A rank-one comparison for the transverse-field Ising model on a graph of six sites and eight bonds

Each site has a spin ½ with Pauli matrices X, Y, Z, and a string is a product of these. Enclose the lowest eigenvalue E₀ of
  (a) H = 2Z₁Z₂ + Z₂Z₃ + Z₂Z₄ + Z₂Z₅ + Z₂Z₆ + 2Z₃Z₆ + 2Z₄Z₅ + Z₅Z₆ − 3X₁ − 4X₂ − 3X₃ − 3X₄ − 4X₅ − 4X₆
  (b) H = 2Z₁Z₂ + 2Z₂Z₃ + 2Z₂Z₄ + 2Z₂Z₅ + 2Z₂Z₆ + 2Z₃Z₆ + 2Z₄Z₅ + 2Z₅Z₆ − 3X₁ − 3X₂ − 3X₃ − 3X₄ − 3X₅ − 3X₆
  (c) H = Z₁Z₂ + Z₂Z₃ + Z₂Z₄ − Z₂Z₅ − Z₂Z₆ + 2Z₃Z₆ + 2Z₄Z₅ + 2Z₅Z₆ − 4X₁ − 4X₂ − 4X₃ − 4X₄ − 3X₅ − 3X₆

Bounds, including intermediate ones, are rounded outwards (lower ones down, upper ones up). Percentages come from the rounded numbers as printed.

(a) Write H = T + V, with T the field. Flipping all spins changes neither. In the Z basis and in binary order from all up, with the first spin kept up, V = 11, 3, 3, −1, 5, −3, 5, 1, 5, 5, −3, 1, −1, −1, −1, 3, −1, −5, −5, −5, −3, −7, 1, 1, −3, 1, −7, 1, −5, −1, −1, 7. Adding the two minima gives E₀ ≥ −21 − 7 = −28.

By Perron–Frobenius the ground state is even under that flip, and an even excitation of T's ground state φ reverses at least two X's. In the even sector, T's lowest level is −21 and its next is Δ = 2(3 + 3) = 12 higher, so there T ≥ −9 − 12|φ⟩⟨φ|. With D = V + 13.32, this gives H + 22.32 ≥ D − Δ|φ⟩⟨φ|. As D is positive, the right side is nonnegative just when ⟨φ|D⁻¹|φ⟩ ≤ 1/Δ, and φ weights all configurations equally. Counting equal values of V together, 32⟨φ|D⁻¹|φ⟩ is
  2/6.32 + 4/8.32 + 4/10.32 + 7/12.32 + 6/14.32 + 3/16.32 + 4/18.32 + 1/20.32 + 1/24.32 ≤ 2.6645 ≤ 32/12,
which proves E₀ ≥ −22.32.

For an upper bound, take these blocks side by side (unnormalized, with Z = 1 on ↑):
  3|↑↑⟩ + 4|↑↓⟩ + 4|↓↑⟩ + 3|↓↓⟩ on sites 1 and 2, with ⟨X₁⟩ = ⟨X₂⟩ = 24/25, ⟨Z₂⟩ = 0, ⟨Z₁Z₂⟩ = −7/25
  3|↑↑⟩ + 4|↑↓⟩ + 4|↓↑⟩ + 3|↓↓⟩ on sites 3 and 6, with ⟨X₃⟩ = ⟨X₆⟩ = 24/25, ⟨Z₃⟩ = ⟨Z₆⟩ = 0, ⟨Z₃Z₆⟩ = −7/25
  3|↑↑⟩ + 4|↑↓⟩ + 4|↓↑⟩ + 3|↓↓⟩ on sites 4 and 5, with ⟨X₄⟩ = ⟨X₅⟩ = 24/25, ⟨Z₄⟩ = ⟨Z₅⟩ = 0, ⟨Z₄Z₅⟩ = −7/25
A term's mean is the product of its parts' means in the blocks. This gives ⟨H⟩ = 2·(−7/25) + 2·(−7/25) + 2·(−7/25) − 3·(24/25) − 4·(24/25) − 3·(24/25) − 3·(24/25) − 4·(24/25) − 4·(24/25) = −21.84.

Hence −22.32 ≤ E₀ ≤ −21.84, a gap of 57% of the trial energy's depth below the lowest level of the field alone (at −21). Numerically (uncertified) E₀ ≈ −22.0763, so the lower bound has 51% of the slack.

(b) Now V = 16, 4, 4, 0, 8, −4, 4, 0, 8, 4, −4, 0, 0, −4, −4, 0, −4, −8, −8, −4, −4, −8, 0, 4, −4, 0, −8, 4, −4, 0, 0, 12. Adding the two minima gives E₀ ≥ −18 − 8 = −26.

In the even sector, T's lowest level is −18 and its next is Δ = 2(3 + 3) = 12 higher, so there T ≥ −6 − 12|φ⟩⟨φ|. With D = V + 14.15, this gives H + 20.15 ≥ D − Δ|φ⟩⟨φ|. Then 32⟨φ|D⁻¹|φ⟩ is
  4/6.15 + 9/10.15 + 9/14.15 + 6/18.15 + 2/22.15 + 1/26.15 + 1/30.15 ≤ 2.6655 ≤ 32/12,
which proves E₀ ≥ −20.15.

For an upper bound, take these blocks side by side:
  3|↑↑↑⟩ + 4|↑↑↓⟩ + 6|↑↓↑⟩ + 4|↑↓↓⟩ + 4|↓↑↑⟩ + 6|↓↑↓⟩ + 4|↓↓↑⟩ + 3|↓↓↓⟩ on sites 1, 2 and 3, with ⟨X₁⟩ = ⟨X₃⟩ = 72/77, ⟨X₂⟩ = 68/77, ⟨Z₂⟩ = ⟨Z₃⟩ = 0, ⟨Z₁Z₂⟩ = ⟨Z₂Z₃⟩ = −27/77
  3|↑↑↑⟩ + 4|↑↑↓⟩ + 6|↑↓↑⟩ + 4|↑↓↓⟩ + 4|↓↑↑⟩ + 6|↓↑↓⟩ + 4|↓↓↑⟩ + 3|↓↓↓⟩ on sites 4, 5 and 6, with ⟨X₄⟩ = ⟨X₆⟩ = 72/77, ⟨Z₄⟩ = ⟨Z₅⟩ = ⟨Z₆⟩ = 0, ⟨X₅⟩ = 68/77, ⟨Z₄Z₅⟩ = ⟨Z₅Z₆⟩ = −27/77
This gives ⟨H⟩ = 2·(−27/77) + 2·(−27/77) + 2·(−27/77) + 2·(−27/77) − 3·(72/77) − 3·(68/77) − 3·(72/77) − 3·(72/77) − 3·(68/77) − 3·(72/77) = −1488/77 ≤ −19.3246.

Hence −20.15 ≤ E₀ ≤ −19.3246, a gap of 62% of the trial energy's depth below the lowest level of the field alone (at −18). Numerically E₀ ≈ −20.0507, so the upper bound has 88% of the slack.

(c) Now V = 7, 1, 1, 3, 1, −5, 3, 5, 1, 3, −5, 5, −5, −3, −3, 7, 5, −5, −5, −7, 3, −7, 1, −1, 3, 1, −7, −1, 1, −1, −1, 5. Adding the two minima gives E₀ ≥ −22 − 7 = −29.

In the even sector, T's lowest level is −22 and its next is Δ = 2(3 + 3) = 12 higher, so there T ≥ −10 − 12|φ⟩⟨φ|. With D = V + 13.48, this gives H + 23.48 ≥ D − Δ|φ⟩⟨φ|. Then 32⟨φ|D⁻¹|φ⟩ is
  3/6.48 + 5/8.48 + 2/10.48 + 4/12.48 + 7/14.48 + 5/16.48 + 4/18.48 + 2/20.48 ≤ 2.6649 ≤ 32/12,
which proves E₀ ≥ −23.48.

For an upper bound, start from the state with X₁ = X₂ = X₃ = X₄ = X₅ = X₆ = 1. With c = cos θ and s = sin θ, U = exp(iθG/2) has U†PU = cP + i·sPG if P anticommutes with G. Apply U in turn for
  G = Y₅Z₆, c₁ = 24/25, s₁ = −7/25
  G = Y₄Z₅, c₂ = 24/25, s₂ = −7/25
  G = Y₃Z₆, c₃ = 24/25, s₃ = −7/25
Only products of the fixed strings have nonzero means in the starting state, so ⟨Z₁Z₂⟩ = ⟨Z₂Z₃⟩ = ⟨Z₂Z₄⟩ = ⟨Z₂Z₅⟩ = ⟨Z₂Z₆⟩ = 0, ⟨Z₃Z₆⟩ = s₃ = −7/25, ⟨Z₄Z₅⟩ = s₂ = −7/25, ⟨Z₅Z₆⟩ = s₁ = −7/25, ⟨X₁⟩ = ⟨X₂⟩ = 1, ⟨X₃⟩ = c₃ = 24/25, ⟨X₄⟩ = c₂ = 24/25, ⟨X₅⟩ = c₁c₂ = 576/625, ⟨X₆⟩ = c₁c₃ = 576/625. This gives ⟨H⟩ = 2·(−7/25) + 2·(−7/25) + 2·(−7/25) − 4 − 4 − 4·(24/25) − 4·(24/25) − 3·(576/625) − 3·(576/625) = −22.8896.

Hence −23.48 ≤ E₀ ≤ −22.8896, a gap of 66% of the trial energy's depth below the lowest level of the field alone (at −22). Numerically E₀ ≈ −23.2367, so the upper bound has 59% of the slack.